A waveguide of width 4 with three bulges

x | 0 | 4 | 7 | 13 | 14 | 18 | 20 | 22 | 28 | 30
ceiling | 4 | 4 | 5 | 6 | 5 | 5 | 3 | 0 | 2 | 1
floor | 0 | 1 | 0 | −2 | −1 | −2 | −1 | −2 | −3 | −3

Two hard walls run straight between these heights, and level beyond them. Bound the eigenvalues λₙ of −∇² below the continuum.

Bounds are rounded outwards (lower ones down, upper ones up), and all levels with the potential V are rounded down. Gaps and percentages come from the printed numbers, and those over 300% keep two significant digits.

The continuum's edge is π²/16 = 0.6168503. A cross-section of width w costs at least V = π²/w², so the lowest level of −f″ + Vf is a lower bound. Trial states f(x) times the local transverse ground state instead see W = V + (π²(a² + ab + b²)/3 + (a − b)²/4)/w², where a and b are the floor's and ceiling's slopes. So every level of −f″ + Wf is an upper bound (Born–Huang).

x | w | a, b | Ww²
0 to 4 | 4 to 3 | 1/4, 0 | 49π²/48 + 1/64 = 10.09
4 to 7 | 3 to 5 | −1/3, 1/3 | 28π²/27 + 1/9 = 10.35
7 to 13 | 5 to 8 | −1/3, 1/6 | 37π²/36 + 1/16 = 10.21
13 to 14 | 8 to 6 | 1, −1 | 4π²/3 + 1 = 14.16
14 to 18 | 6 to 7 | −1/4, 0 | 49π²/48 + 1/64 = 10.09
18 to 20 | 7 to 4 | 1/2, −1 | 5π²/4 + 9/16 = 12.90
20 to 22 | 4 to 2 | −1/2, −3/2 | 25π²/12 + 1/4 = 20.81
22 to 28 | 2 to 5 | −1/6, 1/3 | 37π²/36 + 1/16 = 10.21
28 to 30 | 5 to 4 | 0, −1/2 | 13π²/12 + 1/16 = 10.75

At the energy edge − κ², the solution that decays on the left starts with f′/f = κ. By Sturm, a level lies lower exactly if f has a node or ends with f′/f < −κ. In unit steps, integrate with each step's least V at κ = 0.62, and with its largest W at κ = 0.55. The integration carries unrounded values.

to x | w there | least V | f′/f | largest W | f′/f
1 | 15/4 | 0.617 | 0.620 | 0.718 | 0.610
2 | 7/2 | 0.702 | 0.668 | 0.824 | 0.687
3 | 13/4 | 0.806 | 0.737 | 0.955 | 0.776
4 | 3 | 0.934 | 0.818 | 1.121 | 0.877
5 | 11/3 | 0.734 | 0.733 | 1.150 | 0.908
6 | 13/3 | 0.526 | 0.600 | 0.770 | 0.728
7 | 5 | 0.395 | 0.480 | 0.551 | 0.566
8 | 11/2 | 0.326 | 0.390 | 0.408 | 0.424
9 | 6 | 0.274 | 0.311 | 0.337 | 0.315
10 | 13/2 | 0.234 | 0.238 | 0.284 | 0.215
11 | 7 | 0.201 | 0.167 | 0.242 | 0.115
12 | 15/2 | 0.175 | 0.093 | 0.208 | 0.005
13 | 8 | 0.154 | 0.011 | 0.181 | −0.134
14 | 6 | 0.154 | −0.068 | 0.393 | −0.066
15 | 25/4 | 0.253 | −0.052 | 0.280 | −0.107
16 | 13/2 | 0.234 | −0.053 | 0.258 | −0.184
17 | 27/4 | 0.217 | −0.073 | 0.239 | −0.323
18 | 7 | 0.201 | −0.113 | 0.221 | −0.628
19 | 11/2 | 0.201 | −0.162 | 0.426 | −1.316
20 | 4 | 0.326 | −0.085 | 0.806 | node
21 | 3 | 0.617 | 0.278 | 2.312 | –
22 | 2 | 1.097 | 0.785 | 5.203 | –
23 | 5/2 | 1.579 | 1.117 | 2.552 | –
24 | 3 | 1.097 | 0.957 | 1.633 | –
25 | 7/2 | 0.806 | 0.797 | 1.134 | –
26 | 4 | 0.617 | 0.666 | 0.833 | –
27 | 9/2 | 0.487 | 0.558 | 0.638 | –
28 | 5 | 0.395 | 0.466 | 0.504 | –
29 | 9/2 | 0.395 | 0.430 | 0.531 | –
30 | 4 | 0.487 | 0.476 | 0.672 | –

The first ends above −0.62 with no node, so no level is below 0.2324. The second has a node, so λ₁ ≤ 0.3144. These and finer steps give these levels, where with V only the first is a bound:

step | levels with V | with W
1 | 0.2420, 0.3756, 0.5417, 0.5620 | 0.3122, 0.4589
1/4 | 0.2566, 0.3954, 0.5748, 0.5876 | 0.2896, 0.4340, 0.616091
1/32 | 0.2613, 0.4018, 0.5854, 0.5950 | 0.2838, 0.4275, 0.61234

Cutting off a lead 1.5 widths down with a Robin wall of coefficient κ leaves a tail that costs at least its threshold minus κ². So λₙ is at least the smaller of that and the cut region's n-th level, which finite elements bound by Lehmann–Goerisch. The same functions, with tails that decay at the rate κ, give upper bounds. Binding is the edge minus the upper bound.

n | κ | lower | upper | binding/edge | gap/binding
1 | 0.5852 | 0.274256 | 0.274257 | 55.5% | 0.00029%
2 | 0.4415 | 0.421825 | 0.421827 | 31.6% | 0.0010%
3 | 0.09961 | 0.606922 | 0.606925 | 1.61% | 0.030%
4 | 0.05262 | 0.6140781 | 0.6140797 | 0.45% | 0.058%

Neumann cuts at x = 0 and 30 leave level 5 at or above 0.8168, so exactly four levels lie below the edge. Of the binding energies of the first four, in steps of 1/32, V gives 104%, 110%, 320% and 790%, and W gives 97%, 97%, 45% and nothing.